Bounds on ground-state correlations in the extended Hubbard model on the cross-linked ladder at n = 4/3

Spin-½ electrons move on an infinite one-dimensional lattice with sites A and B in each cell. Each cell's bonds, with the far end's cell offset in brackets, are of three types:
  α (legs): A–A(1), B–B(1), with t = 1, V = 1
  β (rungs): A–B, with t = 0.7, V = 0.7
  γ (diagonals): A–B(1), B–A(1), with t = 0.25, V = 0.25
Each site has five bonds.

  H = Σ_bonds [−t T_ij + V n_i n_j] + Σ_sites U d_i,

with T_ij = Σ_σ (c†_iσ c_jσ + h.c.), n_i = n_i↑ + n_i↓ and d_i = n_i↑ n_i↓. Here U = 8. There are n = 4/3 electrons per site, or 8/3 per cell, and e is the ground-state energy per site. What can be proved about ⟨d(A0)⟩ and ⟨S(A0)·S(A1)⟩, with S_i the spin at i, and about other local means, in any ground state averaged over the translations and point symmetries of H? Sites are named by position, so B1 is site B of cell 1.

Bounds and proved ranges are rounded outwards (lower ends down, upper ends up). Percentages and ratios come from the printed numbers.

Averaging also over spin rotations changes none of the means bounded here. The state's expectation values (moments) have the given density, and obey four more kinds of constraint. Minimizing and maximizing a mean over all symmetric moments that do so is a semidefinite program, whose dual certifies the range.

Positivity: ⟨O†O⟩ ≥ 0 for every O on one bond, and for all linear combinations of the following. Operators are taken from windows: those of radius 0 to 2, counted in bonds, around the sites A0 B0 A1 B1 hold 4, 8 and 12 sites. The largest supplies c_i; b_i. That of radius 0 supplies S_i; {n_i, n_i²}; c_i c_i; c†_i c_j; c_i c_j; ñ_i c_j; S_i c_j; c†_i c_j c_j; S_i S_j; c†_i c_j c_k. Here a pair i, j is a bond; a triple i, j, k is any three connected sites; ñ_i = n_i − 1; b_iσ = (2n_i,−σ − 1)c_iσ. Adjoints and all spin components are included. Positivity is also imposed for all O on the sites A0 B0 A1 B1. These involve 530 moments and give e ≥ 4.510.

Energy: a ground state lies below every trial state. Uncorrelated sites, filled at random so as to minimize just the on-site terms, have energy 248/45. A Hartree–Fock state in a tripled cell (local spins up to 0.41, a net spin of 0.05 per site, densities that differ by up to 0.41 on equivalent sites) gives e ≤ 4.800. Matrix-product states of bond dimension 16, 40 and 100 give e ≤ 4.707, 4.678 and 4.668. So the moments' energy is held below 4.668.

Stationarity: ⟨[H, O]⟩ = 0 for every number-conserving O. A search among O of low degree gave one independent equation with no new moments.

Stability: the state is a ground state of H − μN for some chemical potential μ, so ⟨O†[H − μN, O]⟩ ≥ 0. This is imposed for linear combinations of one-site operators from the window of radius 0. Since μ is unknown, they have to conserve N. For Hermitian O it is the sum rule ⟨[O, [H, O]]⟩ ≥ 0, and with X_ij = Σ_σ (c†_iσ c_jσ + h.c.) n_i,−σ:
  O = d(A0) gives 0.7⟨X(A0,B0)⟩ + 2⟨X(A0,A1)⟩ + 0.5⟨X(A0,B1)⟩ ≥ 0;
  O = n(A0) gives 0.7⟨T(A0,B0)⟩ + 2⟨T(A0,A1)⟩ + 0.5⟨T(A0,B1)⟩ ≥ 0.

The table has the proved ranges as constraints are added, and then as some are weakened again.
constraints | ⟨d(A0)⟩ | ⟨S(A0)·S(A1)⟩ | seconds
single bonds and energy | 0.333 to 0.531 | −0.485 to 0.125 | 0.1
positivity and energy | 0.333 to 0.395 | −0.285 to 0.082 | 7
+ stationarity | 0.333 to 0.395 | −0.285 to 0.082 | 7
+ stability | 0.333 to 0.395 | −0.285 to 0.082 | 7
all four, with the mean-field ceiling 4.800 | 0.333 to 0.419 | −0.337 to 0.108 | 8
no energy ceiling | 0.333 to 0.667 | −0.499 to 0.167 | 7
no energy ceiling and no stability | 0.333 to 0.667 | −0.499 to 0.167 | 7
For ⟨d(A0)⟩, stationarity leaves the range as it is. With no ceiling it is 5.4 times as wide. For ⟨S(A0)·S(A1)⟩, stationarity leaves the range as it is. With no ceiling it is 1.8 times as wide.

With all constraints, and P_ij = c†_i↑ c†_i↓ c_j↓ c_j↑ + h.c., the proved ranges are these, beside uncertified values.
mean | bonds apart | proved range | best trial state | mean field
⟨d(A0)⟩ | 0 | 0.333 to 0.395 | 0.352 | 0.356
⟨T(A0,B1)⟩ | 1 | −0.372 to 0.272 | −0.077 | 0.016
⟨T(A0,A1)⟩ | 1 | 0.504 to 1.094 | 0.811 | 0.670
⟨T(A0,B0)⟩ | 1 | −0.305 to 0.811 | 0.288 | 0.258
⟨S(A0)·S(A1)⟩ | 1 | −0.285 to 0.082 | −0.149 | −0.081
⟨S(A0)·S(B0)⟩ | 1 | −0.344 to 0.124 | −0.013 | 0.006
⟨S(A0)·S(B1)⟩ | 1 | −0.316 to 0.125 | −0.007 | −0.003
⟨n(A0) n(B1)⟩ | 1 | 1.625 to 1.935 | 1.779 | 1.786
⟨n(A0) n(A1)⟩ | 1 | 1.554 to 1.760 | 1.685 | 1.666
⟨n(A0) n(B0)⟩ | 1 | 1.611 to 1.914 | 1.749 | 1.731
⟨P(A0,B1)⟩ | 1 | −0.069 to 0.067 | 0.00001 | −0.001
⟨P(A0,B0)⟩ | 1 | −0.063 to 0.063 | 0.002 | 0.0002
⟨P(A0,A1)⟩ | 1 | −0.045 to 0.119 | 0.022 | 0.023

The sign of the spin correlation is left open for ⟨S(A0)·S(A1)⟩, ⟨S(A0)·S(B0)⟩ and ⟨S(A0)·S(B1)⟩. The ranges exclude none of the mean-field values. The energy itself is known to 19% of the 0.843 gained over the uncorrelated sites: 4.510 ≤ e ≤ 4.668.